Bottom of the lowest band, from local energies, in a rhombohedral lattice with space group R3m

A particle in the infinite continuum has H = −∇² + V, where

V = −C₁ + C₂
C₁ = cos(x + z) + cos(y − z) + cos(x − y − z)
C₂ = sin(x − 2z) − sin(y + 2z) − sin(x − y + 2z)

The coordinates are the phases bᵢ·r of the conventional cell's reciprocal basis, so ∇² = ∂x² + ∂x∂y + ∂y² + 0.25∂z², with energies in units of ħ²b₁²/2m. Reciprocal vectors G = (h, j, l) have integer entries with j + l − h divisible by 3, and |G|² = h² + hj + j² + 0.25l². Bound the least energy E₀, which is measured from V's mean.

Bounds are rounded outwards (lower ones down, upper ones up). Percentages come from the printed numbers.

Term by term V ≥ −(1×3 + 1×3) = −6, and subdividing the cell proves V ≥ v = −5.29. To improve on E₀ ≥ −5.29, write H = (∇ + ∇S)†·(∇ + ∇S) + ε, with S real and periodic. Here ε = V + ∇²S − |∇S|² is the local energy of exp(−S). The first term is nonnegative and annihilates exp(−S), so min ε ≤ E₀ ≤ max ε (Barta).

Build S from C₁ and C₂. Each symmetrized wave C below has −∇²C = tC, so its coefficient in ∇Cᵢ·∇Cⱼ is that in CᵢCⱼ times (tᵢ + tⱼ − t)/2.

wave | t | size at most
C₁ | 1.25 | 3
C₂ | 2 | 3
C₃ = sin(x + z) − sin(y − z) − sin(x − y − z) | 1.25 | 3
C₄ = cos(x − 2z) + cos(y + 2z) + cos(x − y + 2z) | 2 | 3
C₅ = sin 3z | 2.25 | 1
C₆ = cos(2x − y) + cos(x − 2y) + cos(x + y) | 3 | 3
C₇ = sin(2x − z) − sin(2y + z) − sin(2x − 2y + z) | 4.25 | 3
C₈ = cos(2x + 2z) + cos(2y − 2z) + cos(2x − 2y − 2z) | 5 | 3
C₉ = cos(x + 4z) + cos(y − 4z) + cos(x − y − 4z) | 5 | 3
C₁₀ = [cos(2x − y) + cos(x − 2y) + cos(x + y)] sin 3z | 5.25 | 3
C₁₁ = cos(2x − 4z) + cos(2y + 4z) + cos(2x − 2y + 4z) | 8 | 3

C₁² = 3/2 + C₄ + C₆ + (1/2) C₈, so |∇C₁|² = 15/8 + (1/4) C₄ − (1/4) C₆ − (5/8) C₈
C₁C₂ = −C₃ − (3/2) C₅ + (1/2) C₇ − C₁₀, so ∇C₁·∇C₂ = −C₃ − (3/4) C₅ − (1/4) C₇ + C₁₀
C₂² = 3/2 + C₆ − C₉ − (1/2) C₁₁, so |∇C₂|² = 3 + (1/2) C₆ + (1/2) C₉ + C₁₁

For S = s₁C₁ + s₂C₂, ε has mean −1.875 s₁² − 3 s₂², and its terms include C₁ times −1 − 1.25 s₁ and C₂ times 1 − 2 s₂.

The coefficients −0.8 and 0.5 would make ∇²S cancel V. Tuned for a term-by-term estimate, S = 0.33 C₂ gives
ε = −0.3267 − C₁ + 0.34 C₂ − 0.05445 C₆ − 0.05445 C₉ − 0.1089 C₁₁.
The waves add up to at most 4.674 in size, so E₀ ≥ −5.01.

Tuned for the true minimum, S = −0.33 C₁ + 0.29 C₂ gives
ε = −0.4564875 − 0.5875 C₁ + 0.42 C₂ − 0.1914 C₃ − 0.027225 C₄ − 0.14355 C₅ − 0.014825 C₆ − 0.04785 C₇ + 0.0680625 C₈ − 0.04205 C₉ + 0.1914 C₁₀ − 0.0841 C₁₁.
Subdivision proves −2.73 ≤ ε ≤ 2.7 everywhere.

Since min ε is concave in S, it can be maximized numerically, and then proved by subdivision. The listed waves join S in order of their terms' sizes in the last ε above. The shortfall is measured from the upper end of −2.0416 ≤ E₀ ≤ −2.0415, which Ritz's method and a Schur complement give in 743 fully symmetric functions (the ground state is positive, so it has that symmetry).

waves in S | rounded coefficients of C₁, C₂ | E₀ ≥ | relative shortfall | time
C₁ and C₂ | −0.33, 0.30 | −2.73 | 34% | 61 ms
+ C₃, C₁₀ | −0.48, 0.25 | −2.53 | 24% | 0.7 s
+ C₅, C₈, C₁₁ | −0.48, 0.37 | −2.31 | 13% | 1.9 s
+ C₄, C₆, C₇, C₉ | −0.45, 0.38 | −2.20 | 7.8% | 0.6 s
+ 11 more from the previous row's ε | −0.49, 0.43 | −2.132 | 4.4% | 0.8 s

Second-order perturbation theory gives −1²×(3/2)/1.25 − 1²×(3/2)/2 ≈ −1.950, which is provably too high, by about 4.5% of |E₀|.

Scale V by λ, and compare the first row's bound and relative shortfall with those of the Schur complement on the 5 functions of least t, which lowers λV among the rest to a floor proved afresh for each λ. Barta's bounds use the unrounded coefficients.

λ | E₀ at most | floor of λV | rounded coefficients in S | Barta | Schur
0.25 | −0.1291 | −1.33 | −0.14, 0.11 | −0.342 (165%) | −0.1364 (5.7%)
1 | −2.0415 | −5.29 | −0.33, 0.30 | −2.73 (34%) | −3.78 (85%)
4 | −14.2 | −21.2 | −0.71, 0.68 | −15.4 (8.5%) | −22.5 (58%)
16 | −70.3 | −84.5 | −1.5, 1.4 | −72.2 (2.7%) | −98.5 (40%)

Barta's bound is the higher only at λ = 1, 4 and 16.